Relaxation of a shock in a biased exclusion process with up to 2 particles a site

A particle hops from a site with a to a neighbour with b at rate u(a)v(b) times 9/10 to the right and 1/10 to the left, where u(1…2) = 2, 1 and v(0…1) = 1, 2. Detailed balance makes minus the generator similar to a symmetric H = Σhᵢ on the infinite chain. Bound Δ, the infimum of its positive spectrum over finite changes to the empty chain, the full chain and the kink that is empty on the left and full on the right.

All bounds are rounded outwards (lower ones down, upper ones up). The percentage width comes from the printed bounds, as does the percentage after “at least”, which is rounded down.

By occupations, minus the generator has these nonzero blocks on one bond:
01 10 (and 1 more with this spectrum): [[1,−1], [−9,9]]/5, eigenvalues 0, 2
02 11 20: [[1,−1,0], [−36,40,−4], [0,−9,9]]/10, characteristic polynomial x(100x² − 500x + 337), eigenvalues 0, (25 − 12√2)/10, (25 + 12√2)/10
The largest eigenvalue of any block is at most 21/5. The slowest blocks on two bonds are
001 010 100 (and 1 more with this spectrum): [[1,−1,0], [−9,10,−1], [0,−9,9]]/5, eigenvalues 0, 7/5, 13/5
002 011 020 101 110 200 (and 1 more with this spectrum): [[1,−1,0,0,0,0], [−36,42,−4,−2,0,0], [0,−9,10,0,−1,0], [0,−18,0,20,−2,0], [0,0,−36,−18,58,−4], [0,0,0,0,−9,9]]/10, eigenvalues 0, 0.739, 0.898, 1.83, 4.49, …
012 021 102 111 120 201 210: [[4,−2,−2,0,0,0,0], [−18,19,0,−1,0,0,0], [−18,0,19,−1,0,0,0], [0,−36,−36,80,−4,−4,0], [0,0,0,−9,11,0,−2], [0,0,0,−9,0,11,−2], [0,0,0,0,−18,−18,36]]/10, eigenvalues 0, 0.745, 11/10, 19/10, 2.19, …

Upper bounds. A lone particle or hole has the band w(1 − (3/5)cos k), with w = 2, so Δ ≤ 4/5. A kink's sector has exactly one zero mode, so by min–max the second level of any truncation is at least Δ. The configurations …0022…, …001122…, …0010122…, …002022…, …0012122… give [[1,−1,0,0,0], [−36,44,−2,−4,−2], [0,−18,24,0,0], [0,−9,0,11,0], [0,−18,0,0,24]]/10, whose lowest level is about 0.00442 and whose second is at most 0.991. A droplet, a few particles in the empty chain or holes in the full one, has no zero mode, so its first level counts. It is taken up to translation, at k = 0. Keeping more and more configurations, and leaving out sectors that repeat a last bound:
sector of | configurations kept | Δ ≤ | seconds, including any abandoned larger truncations
…0022… | 5, 19, 147 | 0.991, 0.755, 0.6732 | 0.7
…00122… | 6, 22, 164 | 1.51, 0.814, 0.696 | 0.7
…00200… | 3, 5, 9, 15, 31 | 0.704, 0.700, 0.699, 0.699, 0.699 | 0.04
…002100… | 8, 19, 53, 134, 526 | 0.875, 0.849, 0.848, 0.848, 0.848 | 1

Lower bounds. Let εₘ be the least nonzero level of m consecutive terms with open ends. Terms more than 1 apart commute, so their products are ≥ 0, and ‖h‖ ≤ 21/5. Squaring the block and adding its translates, as Knabe did, then gives Δ ≥ (mεₘ − 21/5)/(m − 1), which no length below makes positive. Gosset and Mozgunov's weights j(m + 1 − j) on the terms give (28/27)(ε₆ − 9/20) at m = 6. More flexibly, a semidefinite program makes Σᵢⱼhᵢhⱼ/(m − |i − j|) − γΣhᵢ/m + Y⊗1 − 1⊗Y ≥ 0 on the block, where Y acts on the excited states of m − 1 terms, within each class of strings that they connect. Over all translates Y cancels and only distant products are missing, so H² ≥ γH and Δ ≥ γ.
m | largest matrix | εₘ ≥ | particles in it | Gosset–Mozgunov | unknowns in Y | γ | seconds
2 | 7 | 0.7385 | 2 | none | 5 | 0.542 | 0.03
3 | 19 | 0.7009 | 4 | none | 57 | 0.656 | 0.06
4 | 51 | 0.6883 | 4 | none | 513 | 0.6651 | 0.3
5 | 141 | 0.6783 | 6 | 0.0856 | 4355 | 0.6670 | 19
6 | 393 | 0.6747 | 6 | 0.233 | – | not run | 0.3

What mattered at m = 4. Each version of that inequality is limited by a worst block state (uncertified), whose products at distance 0, 1, … add up to about the best γ, in units of its energy. With Y = 0 it has 11, 39, 39, 11% of its energy on successive terms (averaged over degenerate states), whereas Y forces equal shares.
version | % of its energy in the leading parts of h, by particles n on the bond | products by distance | γ
Y = 0 | n = 2: 82, n = 1: 9, n = 3: 9 | 1.111, −0.545, 0.004, 0.0001 | 0.570
no products beyond distance 1 | n = 2: 92, n = 1: 4, n = 3: 4 | 0.955, −0.346 | 0.609
full | n = 2: 80, n = 1: 10, n = 3: 10 | 1.103, −0.441, 0.002, 0.0002 | 0.6651

So 0.6670 ≤ Δ ≤ 0.6732, a width of 0.92% of the upper bound. The sector of …0022… therefore has a level at least 15% below the lone particle's and hole's bands.